Enclosing the natural occupation numbers of imidazol-2-one

Imidazol-2-one, C₃H₄N₂O, is the planar ring NH–C(O)–NH–CH–CH, numbered 1 to 5 in that order, with O6 on C2. The ring atoms lie on a circle in the yz plane, with z pointing from its centre to C2 and numbers increasing from +z towards +y, and outside bonds are radial. Its bonds, and their symmetric copies, are N1–C2 = 1.39, N3–C4 = 1.39, C4–C5 = 1.36, C2–O6 = 1.22, N–H = 1.01 and C–H = 1.09 Å. Ĥ is the Coulomb Hamiltonian of 8 π electrons (36 more are frozen) in 6 orbitals: π₁² π₂² π₃² π₄² of Hartree–Fock (RHF) in cc-pVDZ, and the 2 virtual π combinations closest to the STO-3G space. Its rounded integrals define a finite-basis problem, not the continuum one. Energies are in mEh, with totals counted from E(RHF) = −299.720 Eh. The Fock levels are π₁ −631 (26% on C2), π₂ −471 (52% on O6), π₃ −459 (45% each on N1 and N3), π₄ −296 (27% each on C4 and C5), π₅ 296 (45% each on C4 and C5) and π₆ 319 (59% on C2). Percentages are uncertified weights of orbitals on atoms and, below, of vectors in excitations i → a of the RHF determinant (only the largest are listed).

ψ is the lowest of 57 ¹A₁ states (in C₂v), and n₁ ≥ … ≥ n₆ are the eigenvalues of its spin-summed one-electron density matrix. Given sharp floors L under its energy and β under the next level, bound them from the energies E and occupations of trial states φ: the normalized Møller–Plesset wavefunctions through a given order. Bounds are rounded outwards. Widths are taken from the printed bounds; other table entries, intermediate steps and diagnostics use unrounded values.

As an exception, sums of occupations come from their rounded bounds. The margin (±) from Weyl's inequality is rounded up.

The second ¹A₁ level (84% π₄ → π₆), rounded down, is β = 327. A verified Cholesky factorization of Ĥ − β plus a rank-one term proves that only ψ lies below it (this step needs the whole matrix, and is not timed below). A converged Temple bound gives L ≈ −44.579. By Eckart, the angle between φ and ψ has sin²θ ≤ (E − L)/(β − L). Half of any orbital's occupation is a probability, sin²α, and no measurement separates two states by more than their angle, so α moves by at most θ. By min–max this holds for each n_k.

Order 2 lies 1.2223 above L, so θ ≤ arcsin √(1.2223/371.579) ≈ 0.05739. Its n₅ = 0.0449 has α = 0.1504, so ψ's lies between 2 sin²(0.1504 − θ) and 2 sin²(0.1504 + θ), in [0.017, 0.086]. Its n₄ = 1.9570 has α = 1.4236, so ψ's lies between 2 sin²(1.4236 − θ) and 2 sin²(1.4236 + θ), in [1.917, 1.984]. Weyl's inequality with the trace distance gives only n₅ = 0.0449 ± 0.115, which does not even prove it positive. The last column divides by the uncertified true n₅ = 0.0650.
φ | dimension | ms to find φ | E − L | θ ≤ | true θ (uncertified) | n₄ of φ | of ψ | n₅ of φ | of ψ | width/n₅
RHF | 1 | <0.1 | 44.6 | 0.354 | 0.23 | 2 | [1.760, 2] | 0 | [0, 0.240] | 3.7
order 1 | 25 | 0.2 | 6.79 | 0.136 | 0.094 | 1.9785 | [1.887, 2] | 0.0227 | [0, 0.116] | 1.8
order 2 | 57 | 0.3 | 1.22 | 0.0574 | 0.041 | 1.9570 | [1.917, 1.984] | 0.0449 | [0.017, 0.086] | 1.1
order 3 | 57 | 0.4 | 0.228 | 0.0248 | 0.018 | 1.9455 | [1.928, 1.961] | 0.0567 | [0.041, 0.075] | 0.52
order 4 | 57 | 0.4 | 0.0444 | 0.0110 | 0.0078 | 1.9405 | [1.932, 1.948] | 0.0619 | [0.054, 0.070] | 0.25
order 6 | 57 | 0.6 | 0.00189 | 0.00226 | 0.0016 | 1.9377 | [1.9361, 1.9393] | 0.0647 | [0.0631, 0.0664] | 0.051
order 8 | 57 | 0.7 | 8.30×10⁻⁵ | 0.000473 | 0.00033 | 1.9374 | [1.93703, 1.93769] | 0.0650 | [0.06470, 0.06538] | 0.010

With order 8's θ ≤ 0.000473:
occupation | φ's natural orbital | in φ | α | in ψ
n₁ | 84% π₁ | 1.99318 | 1.51239 | [1.99307, 1.99330]
n₂ | 100% π₃ | 1.99275 | 1.51057 | [1.99264, 1.99287]
n₃ | 79% π₂ | 1.97816 | 1.46610 | [1.97796, 1.97836]
n₄ | 80% π₄ | 1.93736 | 1.39289 | [1.93703, 1.93769]
n₅ | 100% π₅ | 0.06504 | 0.18132 | [0.06470, 0.06538]
n₆ | 100% π₆ | 0.03350 | 0.12979 | [0.03325, 0.03375]

The weak occupations, from n₅ on, add up to [0.0979, 0.0992], while 8 less the others gives [0.0977, 0.0993]. Between 0.02 and 1.98, a common rule for choosing active orbitals, lie n₃ to n₆, and provably no others. Lowering L by 0.1 would widen n₅ to [0.053, 0.078], by 1 to [0.033, 0.107] and by 10 to [0.0007, 0.2274].